Relaxation rate of a birth–death process with saturating self-activation

A count n = 0, 1, 2, … rises by one at rate b(n) = 16 + 2n/(n + 3) (inflow + saturating self-activation) and falls by one at rate d(n) = 6n (decay). Bound the generator's gap Δ, with no cut-off on n.

Bounds are rounded outwards (lower ones down, upper ones up), and the constant B in Hardy's inequality is rounded up. Percentages come from the printed bounds.

For any observable f, the differences f(n+1) − f(n) decay under a tridiagonal matrix whose row n is −d(n), a(n) = b(n) + d(n+1), −b(n+1). Constants drop out, so its lowest level is Δ. A positive trial vector with successive ratios v(n) gives Chen's Barta-type bound Δ ≥ inf κ(n), κ = a(n) − d(n)/v(n−1) − b(n+1)v(n).
With v = 1, κ = (6n² + 42n + 66)/[(n + 3)(n + 4)], and runs 5.5, 5.7, 5.8, 41/7, 165/28, 71/12, …. Its least value is at n = 0, so Δ ≥ 11/2.

From π(n+1)/π(n) = b(n)/d(n+1), the equilibrium π runs 0.064, 0.170, 0.234, 0.219, 0.155, 0.089, 0.042, 0.018, 0.0063, 0.0021, …, with median 3. Hardy's inequality gives Δ ≥ 1/(4B), where B is the largest product of a tail's probability and the resistance Σ1/(πb) between it and the median. From the unrounded π, the largest on each side are 0.234 × 0.610 for n ≤ 1 and 0.158 × 0.645 for n ≥ 5. So Δ ≥ 1/(4 × 0.143) ≥ 1.74.

To force κ ≥ x, take p(n) = b(n+1)v(n) from the pivots p(n) = a(n) − x − b(n)d(n)/p(n−1):
n | b | d | a | p at x = 5.7, rounded down | at 5.9, up
0 | 16 | 0 | 22 | 16.3 | 16.1
1 | 16.5 | 6 | 28.5 | 16.7 | 16.5
2 | 16.8 | 12 | 34.8 | 17 | 16.7
3 | 17 | 18 | 41 | – | 16.8
4 | 120/7 | 24 | 330/7 | – | 16.8
5 | 17.25 | 30 | 53.25 | – | 16.6
6 | 52/3 | 36 | 178/3 | – | 15.9
7 | 17.4 | 42 | 65.4 | – | 13.6
8 | 192/11 | 48 | 786/11 | – | 3.96
9 | 17.5 | 54 | 77.5 | – | −167
As p(2) ≥ b(3), continue with v = 1. Then κ(3 + j) − 5.7 ≥ (3j² + 39j + 66)/[10(j + 6)(j + 7)] ≥ 0, so Δ ≥ 5.7. The pivot −167 shows that a finite block has a level at or below 5.9, so Δ ≤ 5.9.

The same two tests, with x optimized:
pivots kept | tail v | Δ ≥ | Δ ≤ | width over the best upper bound | seconds
2 | 1 | 5.64 | 14.8 | 158% | 0.09
4 | 1 | 5.766 | 8.80 | 52% | 0.09
6 | 1 | 5.8017 | 6.66 | 15% | 0.08
9 | 1 | 5.81066 | 5.878 | 1.2% | 0.09
11 | 1 | 5.81105 | 5.8181 | 0.12% | 0.07
13 | 1 | 5.81108 | 5.81158 | 0.0086% | 0.07
15 | 1 | 5.81108 | 5.81112 | <0.001% | 0.07

So 5.81108 ≤ Δ ≤ 5.81112, a width of under 0.001% of the upper bound. Hardy reaches 30% of that bound, and v = 1 reaches 95%. The test function n has ⟨b⟩/Var n ≈ 16.9/2.90, about 1.00 times that bound (uncertified).